When does the finite-range well (1 − r²)²/√r first bind in four dimensions, ℓ = 0? Pointwise and averaged bounds

Take H = −∇² − g v(r) (ħ = 1, mass ½) in the continuum in four dimensions, with v(r) = (1 − r²)²/√r for r < 1 and v = 0 beyond. Bound states with ℓ = 0 appear at g = g₁, g₂, …. Write the radial function at zero energy as f, and bound g₁ by iterating from f₀ = 1. Compare the start 1 − 2r/3, and the case of ℓ = 1.

Bounds are rounded outwards (lower ones down, upper ones up), and Temple's parameter ρ is rounded down. Errors and gaps come from the printed numbers.

Let h = Gf be the bounded solution of −h″ − 3h′/r = v f on r ≤ 1 with h′(1) = −2h(1), which joins on to the radial function 1/r² outside. G has a positive kernel and eigenvalues 1/gⱼ, so g₁ lies between the extremes of f/Gf for any positive f (Collatz–Wielandt). Put fₙ₊₁ = Gfₙ.

v f₀ = 1/√r − 2r^(3/2) + r^(7/2)
f₁ = 32/231 − 4r^(3/2)/21 + 8r^(7/2)/77 − 4r^(11/2)/165
f₀/f₁ has its minimum 1/(32/231) = 231/32 = 7.21875 at r = 0, and has its maximum 1/(32/1155) = 1155/32 = 36.09375 at r = 1.
v f₁ = 32/(231√r) − 4r/21 − 64r^(3/2)/231 + 16r³/33 + 32r^(7/2)/231 − 488r⁵/1155 + 16r⁷/105 − 4r⁹/165
f₂ = 10496/800415 − 128r^(3/2)/4851 + 4r³/315 + 256r^(7/2)/17787 − 16r⁵/1155 − 128r^(11/2)/38115 + 488r⁷/72765 − 16r⁹/10395 + 4r¹¹/23595
f₁/f₂ has its minimum (32/231)/(10496/800415) = 3465/328 ≈ 10.564 at r = 0, and has its maximum (32/1155)/(20224/10405395) = 9009/632 ≈ 14.255 at r = 1. Then f₃ and f₄ are found in the same way, but not written out.

G is symmetric, so aᵢ₊ⱼ = ∫₀¹ r³ v fᵢ fⱼ dr depends only on i + j, and each aₖ/aₖ₊₁ is a Rayleigh quotient above g₁.
a₀ = 2/7 − 4/11 + 2/15 = 64/1155 ≈ 0.05541126
a₁ = 64/1617 − 4/105 − 128/2541 + 16/231 + 64/3465 − 488/10395 + 16/1155 − 4/2145 = 40448/10405395 ≈ 0.003887214, a₀/a₁ = 9009/632 ≈ 14.25475
a₂ ≈ 0.0003019195, a₁/a₂ ≈ 12.87500
a₃ ≈ 0.00002395658, a₂/a₃ ≈ 12.60278
a₄ ≈ 1.910950×10⁻⁶, a₃/a₄ ≈ 12.53648

Temple's inequality needs a number ρ ≤ g₂. Here Tr G = ∫₀¹ r v dr/2 = 32/231 ≈ 0.13853, so g₁ ≤ a₁/a₂ ≤ 12.88 gives g₂ ≥ 1/(32/231 − 1/12.88) ≥ 16.4. Likewise Tr G² = 512/72765 ≈ 0.0070363 gives g₂ ≥ 31.4. With ρ = 31.4, g₁ ≥ (ρaₖ₊₁ − aₖ)/(ρaₖ₊₂ − aₖ₊₁) if the numerator is positive, and k = 0 gives about 0.0666473/0.00559306. The row for fₙ gives the extremes of fₙ₋₁/fₙ, and then Temple's lower and Rayleigh's upper bound from the unrounded moments up to a₂ₙ, each pair with its relative gap.

iterate | least ratio | greatest | gap/g₁ | Temple | Rayleigh | gap/g₁
f₁ | 7.2 | 36.1 | 231% | 11.91 | 12.88 | 7.8%
f₂ | 10.5 | 14.3 | 30% | 12.492 | 12.537 | 0.36%
f₃ | 11.87 | 12.88 | 8.1% | 12.5113 | 12.5145 | 0.026%
f₄ | 12.31 | 12.603 | 2.3% | 12.512604 | 12.51284 | 0.0019%

A validated node count gives 12.512703 < g₁ < 12.512704, and g₂ ≈ 45.47. Measured from the middle of that interval, the last step divided the least ratio's error by 3.2 and Rayleigh's by 13. Knowing g₂ ≥ 45.4 would raise Temple's bound at f₂ to 12.5111, and cut its error from 0.17% to 0.013%.

Starting instead from f₀ = 1 − 2r/3:
v f₀ = 1/√r − 2√r/3 − 2r^(3/2) + 4r^(5/2)/3 + r^(7/2) − 2r^(9/2)/3
f₁ = 13792/135135 − 4r^(3/2)/21 + 8r^(5/2)/135 + 8r^(7/2)/77 − 16r^(9/2)/351 − 4r^(11/2)/165 + 8r^(13/2)/663
f₀/f₁ has an interior minimum just above 9.6 at r ≈ 0.063, and has its maximum (1/3)/(39008/2297295) = 765765/39008 ≈ 19.631 at r = 1.
v f₁ = 13792/(135135√r) − 4r/21 − 27584r^(3/2)/135135 + 8r²/135 + 16r³/33 + 13792r^(7/2)/135135 − 32r⁴/195 − 488r⁵/1155 + 1616r⁶/9945 + 16r⁷/105 − 32r⁸/459 − 4r⁹/165 + 8r¹⁰/663
f₂ = 951653/106135029 − 55168r^(3/2)/2837835 + 4r³/315 + 110336r^(7/2)/10405395 − r⁴/405 − 16r⁵/1155 − 55168r^(11/2)/22297275 + 2r⁶/585 + 488r⁷/72765 − 101r⁸/49725 − 16r⁹/10395 + 4r¹⁰/6885 + 4r¹¹/23595 − r¹²/13923
f₁/f₂ has its minimum (13792/135135)/(951653/106135029) = 54161184/4758265 ≈ 11.383 at r = 0, and has its maximum (39008/2297295)/(258374/204105825) = 22527120/1679431 ≈ 13.414 at r = 1.
a₀ = 2/7 − 8/27 − 28/99 + 16/39 + 2/135 − 8/51 + 8/171 = 942016/43648605 ≈ 0.02158181
a₁ ≈ 0.0016614250, a₀/a₁ ≈ 12.98994
a₂ ≈ 0.00013161184, a₁/a₂ ≈ 12.62367
So a₁/a₂ gives g₁ ≤ 12.63, an error of 0.94% instead of 2.9%, and f₁/f₂ lies between 11.3 and 13.42, a gap of 17% instead of 30%.

For ℓ = 1, the radial function is r f, −h″ − 5h′/r = v f with h′(1) = −4h(1), and aᵢ₊ⱼ = ∫₀¹ r⁵ v fᵢ fⱼ dr. From f₀ = 1:
v f₀ = 1/√r − 2r^(3/2) + r^(7/2)
f₁ = 16/231 − 4r^(3/2)/33 + 8r^(7/2)/105 − 4r^(11/2)/209
f₀/f₁ has its minimum 1/(16/231) = 231/16 = 14.4375 at r = 0, and has its maximum 1/(16/3135) = 3135/16 = 195.9375 at r = 1.
v f₁ = 16/(231√r) − 4r/33 − 32r^(3/2)/231 + 368r³/1155 + 16r^(7/2)/231 − 584r⁵/1995 + 2512r⁷/21945 − 4r⁹/209
f₂ = 221824/76039425 − 64r^(3/2)/7623 + 4r³/693 + 128r^(7/2)/24255 − 368r⁵/51975 − 64r^(11/2)/48279 + 584r⁷/153615 − 2512r⁹/2567565 + 4r¹¹/34485
f₁/f₂ has its minimum (16/231)/(221824/76039425) = 329175/13864 ≈ 23.743 at r = 0, and has its maximum (16/3135)/(2944/28243215) = 9009/184 ≈ 48.962 at r = 1.
a₀ = 2/11 − 4/15 + 2/19 = 64/3135 ≈ 0.02041467
a₁ = 11776/28243215 ≈ 0.0004169497, a₀/a₁ = 9009/184 ≈ 48.96196
a₂ ≈ 0.000010671149, a₁/a₂ ≈ 39.07262
a₃ ≈ 2.9211647×10⁻⁷, a₂/a₃ ≈ 36.53046
a₄ ≈ 8.1906177×10⁻⁹, a₃/a₄ ≈ 35.66477
Tr G² = 1024/987525 ≈ 0.0010369 and g₁ ≤ a₁/a₂ ≤ 39.08 allow ρ = 51.1. Temple's quotient at f₂ is about (4.25600×10⁻⁶)/(1.26424×10⁻⁷), so the moments give 33.6 ≤ g₁ ≤ 35.67, while f₁/f₂ lies between 23.7 and 49.0. These gaps are 5.9% and 72% of the node count's g₁ ≈ 35.11.